An electron and a repulsive charge in a spherical cavity: Temple and Lehmann bounds

In effective atomic units, H = −½∇² + 1/r acts in the 3D continuum region r < 1.5, with ψ = 0 at r = 1.5. Enclose E, the lowest level with ℓ = 2. Levels are counted within that sector.

Bounds, including intermediate ones, are rounded outwards (lower ones down, upper ones up). Gaps and percentages come from the printed numbers.

If E < ρ ≤ E₂, the second level, then (H − E)(H − ρ) ≥ 0. That gives Temple's E ≥ ⟨H⟩ − variance/(ρ − ⟨H⟩) whenever ⟨H⟩ < ρ. Since 1/r ≥ 2/3, and the second level without it is at least 18.38, E₂ ≥ 19.04. Rounding down, take ρ = 19.

Put r = 1.5x and write the radial function as r² f(x). On 0 < x < 1,
  Hf = [−2x f″ − 12f′ + 6f]/(9x).
The measure is x⁶ dx, and f needs f(1) = 0. The first three basis functions are
  f₁ = 1 − x,  Hf₁ = 2/x − 2/3
  f₂ = x − x²,  Hf₂ = −(4/3)/x + 34/9 − (2/3)x
  f₃ = x² − x³,  Hf₃ = −28/9 + 6x − (2/3)x²
i, j | ⟨fᵢ, fⱼ⟩ | ⟨fᵢ, Hfⱼ⟩ | ⟨Hfᵢ, Hfⱼ⟩
1, 1 | 1/252 | 1/28 | 44/105
1, 2 | 1/360 | 5/189 | 239/630
2, 2 | 1/495 | 241/11340 | 1103/2835
1, 3 | 1/495 | 11/540 | 202/567
2, 3 | 1/660 | 31/1782 | 6691/17010
3, 3 | 1/858 | 133/8910 | 5578/13365

Alone, f₁ has ⟨H⟩ = 9 ≈ 9.00 and variance 24.60. Subtracting 24.60/10 ≈ 2.46 gives E ≥ 6.54.
The 2×2 secular equation 189ε² − 5980ε + 37180 = 0 has roots 8.5019 and 23.139 (rounded up), so E ≤ 8.5019. Lehmann's vector, which maximizes the Temple bound, is near
  f = 4f₁ − 3f₂ = 4 − 7x + 3x²,
  Hf = 12/x − 14 + 2x,
with ⟨H⟩ = 1771/208 ≈ 8.51442 and variance 0.90845. Subtracting 0.90845/10.486 ≈ 0.08663 gives E ≥ 8.4277.
The 3×3 secular equation 189ε³ − 14157ε² + 281996ε − 1487486 = 0 has roots 8.4673, 20.029 and 46.410 (rounded up), so E ≤ 8.4673. Lehmann's vector is near
  f = 4f₁ + 3f₂ − 5f₃ = 4 − x − 8x² + 5x³,
  Hf = 4/x + 218/9 − 32x + (10/3)x²,
with ⟨H⟩ = 703937/83052 ≈ 8.47586 and variance 0.2852. Subtracting 0.2852/10.52 ≈ 0.02711 gives E ≥ 8.4487.

More polynomials close the gap, which is given relative to Δ = E₂ − E ≈ 11.3:
functions | Ritz upper | Temple with Ritz's vector | Lehmann lower | gap/Δ | seconds
1 | 9.1 | 6.5 | 6.5 | 0.23 | 0.001
2 | 8.502 | 8.382 | 8.429 | 0.0065 | 0.002
3 | 8.468 | 8.416 | 8.449 | 0.0017 | 0.004
4 | 8.46354 | 8.46227 | 8.46302 | 4.6e-5 | 0.004
6 | 8.4634281 | 8.4634248 | 8.4634264 | 1.5e-7 | 0.007
8 | 8.4634279384 | 8.4634279353 | 8.4634279370 | 1.2e-10 | 0.01

The lower bound that each floor gives, with three functions (the last is min Hψ/ψ for a polynomial with one node):
floor | ρ | Lehmann
potential's minimum | 19.04 | 8.4500
local energy | 19.7 | 8.4524
At ρ = 19, raising the lower bound from 8.449 to 8.4634279370 closes 76% of the 3-function gap.

The sector's lowest level of H + g/r is concave in g, with slope ⟨1/r⟩. Local-energy bounds put it above 8.57083 at g = 0.1, above 8.35588 at g = −0.1 and below 8.46343 at g = 0. The two chords give 1.0740 ≤ ⟨1/r⟩ ≤ 1.0755. By the virial theorem the mean pressure on the wall is P = (2E − ⟨1/r⟩)/(13.5π), so 0.373751 ≤ P ≤ 0.373787.